Inner projections for two anyons with statistics parameter 1/5 in a trap, with inverse-quartic repulsion

Two anyons in a plane gain the phase exp(iπα), α = 1/5, on exchange, and their wavefunction vanishes at contact. They have H = ½(p₁² + p₂² + r₁² + r₂²) + V in oscillator units, with V = 30/r⁴ at distance r. E is the lowest level with relative angular momentum α and an unexcited centre of mass.

Bounds are rounded outwards (lower ones down, upper ones up). Gaps come from the printed numbers.

Write the state as f(r) times the free r^(1/5) exp(−r²/4). On f, H = 11/5 + K + V, and means ⟨…⟩ have the weight r^(7/5) exp(−r²/2). Here Krᵏ = k rᵏ − k(k + 2/5) rᵏ⁻², so Kr = −(7/5)/r + r and Kr² = −24/5 + 2r². Its levels are 0, 2, 4, 6, … ⟨Krᵏ⟩ = 0 and ⟨r⟩ = μ = √2 Γ(17/10)/Γ(6/5) ≈ 1.399535 give ⟨r⁻¹⟩ = (5/7)μ, ⟨r²⟩ = 12/5, ⟨r³⟩ = (17/5)μ, ⟨r⁴⟩ = 264/25, ⟨r⁵⟩ = (459/25)μ, ⟨r⁶⟩ = 8448/125, ⟨r⁷⟩ = (16983/125)μ and ⟨r⁸⟩ = 354816/625.

Schwarz's inequality gives V ≥ |g⟩⟨g|/⟨g²/V⟩ for any g. Choosing g = (K − ε)f makes this weaker repulsion solvable: it lifts as many of K's levels above ε as the quadratic form G = ⟨fg⟩ + ⟨g²/V⟩ has negative directions. Try f = 1, with Kf = 0 and 1/V = r⁴/30:
⟨r⁴f²⟩ = ⟨r⁴⟩ = 264/25.
So G = (44/125)ε² − ε, negative from 0 to 2.841. K's next level is 2, so this proves only E − 11/5 ≥ 2.

At ε = 2.3, two levels must be lifted:
f = 1 − 0.287r − 0.0426r²
g = 0.4018/r − 2.09552 + 0.3731r + 0.01278r²
⟨fg⟩ ≈ −0.5802
⟨g²/V⟩ ≈ 0.3230;
f = 1 − 4.72r + 3.25r²
g = 6.608/r − 17.9 + 6.136r − 0.975r²
⟨fg⟩ ≈ ⟨6.608/r − 49.0898 + 112.1r − 88.1119r² + 24.544r³ − 3.16875r⁴⟩ ≈ −13.736
⟨g²/V⟩ ≈ ⟨1.45552r² − 7.88555r³ + 13.3834r⁴ − 7.75181r⁵ + 2.41852r⁶ − 0.39884r⁷ + 0.0316875r⁸⟩ ≈ 13.717.
G ≈ [[−0.2572, 0.000834], [0.000834, −0.019]] is negative definite, so E − 11/5 ≥ 2.3. Bazley's projection on 1, 2, 4, 8 and 16 of K's eigenfunctions gives 2.000, 2.169, 2.315, 2.3614 and 2.36330.

Building f from the first n of 1, r, r², …, with Rayleigh–Ritz in r, r², r³, …, encloses E − 11/5. Gaps are relative to V's shift of this level, about 2.36.
n | lower | upper | gap | time
2 | 1.99 | 3.36 | 58% | 10 ms
3 | 2.300 | 2.381 | 3.4% | 9 ms
4 | 2.343 | 2.379 | 1.5% | 10 ms
6 | 2.3626 | 2.3650 | 0.10% | 20 ms
8 | 2.36306 | 2.36390 | 0.036% | 30 ms
12 | 2.363495 | 2.363522 | 0.0011% | 60 ms
16 | 2.3635078 | 2.3635111 | 0.00014% | 0.11 s
24 | 2.363509361 | 2.363509394 | 1.4×10⁻⁶% | 0.24 s
So 4.563509361 ≤ E ≤ 4.563509394.